A renormalized lower bound for a spin-½ chain with YIY, XZ, ZX and X terms

Each site n ∈ ℤ has a spin ½, with Pauli matrices Xₙ, Yₙ, Zₙ, and

H = Σₙ [YₙYₙ₊₂ + XₙZₙ₊₁ + ZₙXₙ₊₁ + 2 Xₙ].

Bound the ground-state energy per site, e, by consistent marginals that a matrix-product tensor compresses.

Bounds are rounded outwards (lower ones down, upper ones up). Gaps come from the printed numbers.

Take the matrix-product state with A(↑) = [[4, 1], [−1, −2]] and A(↓) = [[−2, 1], [−1, 1]]. On the entries 11, 12, 22 of a symmetric M, its transfer map M → ΣAMAᵀ is [[20, 4, 2], [−2, −12, −1], [2, 2, 5]], with leading eigenvalue 19.98. Contracting with the left and right fixed points [[0.889, 0.059], [0.059, 0.111]] and [[0.889, −0.059], [−0.059, 0.111]] (shown rounded) gives ⟨YₙYₙ₊₂⟩ = −0.06304, ⟨XₙZₙ₊₁⟩ = −0.52141, ⟨ZₙXₙ₊₁⟩ = −0.52141 and ⟨Xₙ⟩ = −0.80433, so e ≤ −2.7145. Bond dimension χ = 16 gives e ≤ −2.752643. The best product state found has −2.598076, which puts the correlation energy at about 0.154567. Gaps to −2.752643, in brackets below, are fractions of that.

Minimizing the energy over density matrices of a window whose left and right marginals agree gives e ≥ −2.910 on 3 sites (102%), −2.835 on 4 (53%), −2.764 on 5 (7.3%), −2.7610 on 6 (5.4%) and −2.7546 on 7 (1.3%), the last in 3 s.

Beyond six sites, keep only ω = (1⊗W⊗1)ρ(1⊗W⊗1)ᵀ, of side 4χ², where W sends the inner spins to the product of their matrices: ↑↑ → [[15, 2], [−2, 3]], ↑↓ → [[−9, 5], [4, −3]], ↓↑ → [[−9, −4], [−5, −3]], ↓↓ → [[3, −1], [1, 0]], and so on. If R and L multiply in one more spin's matrix on the right and on the left, the next length's ω′ ⪰ 0 has tr_right ω′ = (1⊗R)ω(1⊗R)ᵀ and tr_left ω′ = (L⊗1)ω(L⊗1)ᵀ. The true state meets all these conditions whatever the tensor, so each entry below is a lower bound on e. A column ends when it stalls, closes the gap or grows costly.

sites | side of ρ | the tensor above | a χ = 3 tensor with energy −2.7502 | a χ = 4 tensor with energy −2.752566
8 | 256 | −2.7577 (3.3%), 0.3 s | −2.7546 (1.3%), 0.8 s | −2.7546 (1.3%), 3 s
12 | 4096 | −2.7576 (3.2%), 0.5 s | −2.75278 (0.089%), 2 s | −2.75276 (0.076%), 15 s
16 | 65536 | not run | −2.752706 (0.041%), 3 s | −2.752684 (0.027%), 32 s
24 | 2²⁴ | not run | −2.752703 (0.039%), 6 s | −2.752681 (0.025%), 65 s
32 | 2³² | not run | −2.752703 (0.039%), 9 s | not run

Compression leaves a gap of 0.000038 at best in this table, 52 times smaller than the 0.001957 of seven full sites. A random χ = 2 tensor gives −2.7589 (4.0%) on 12 sites. Altogether −2.752681 ≤ e ≤ −2.752643. The lower bound comes from the table's entry for 24 sites and χ = 4, and the upper from the state with χ = 16, by separate certificates that are not printed.

uncertified mean | optimum on 24 sites, χ = 4 | a trial state of large χ
YₙYₙ₊₂ | −0.1541 | −0.1539
XₙZₙ₊₁ | −0.4943 | −0.4943
ZₙXₙ₊₁ | −0.4943 | −0.4943
Xₙ | −0.8050 | −0.8050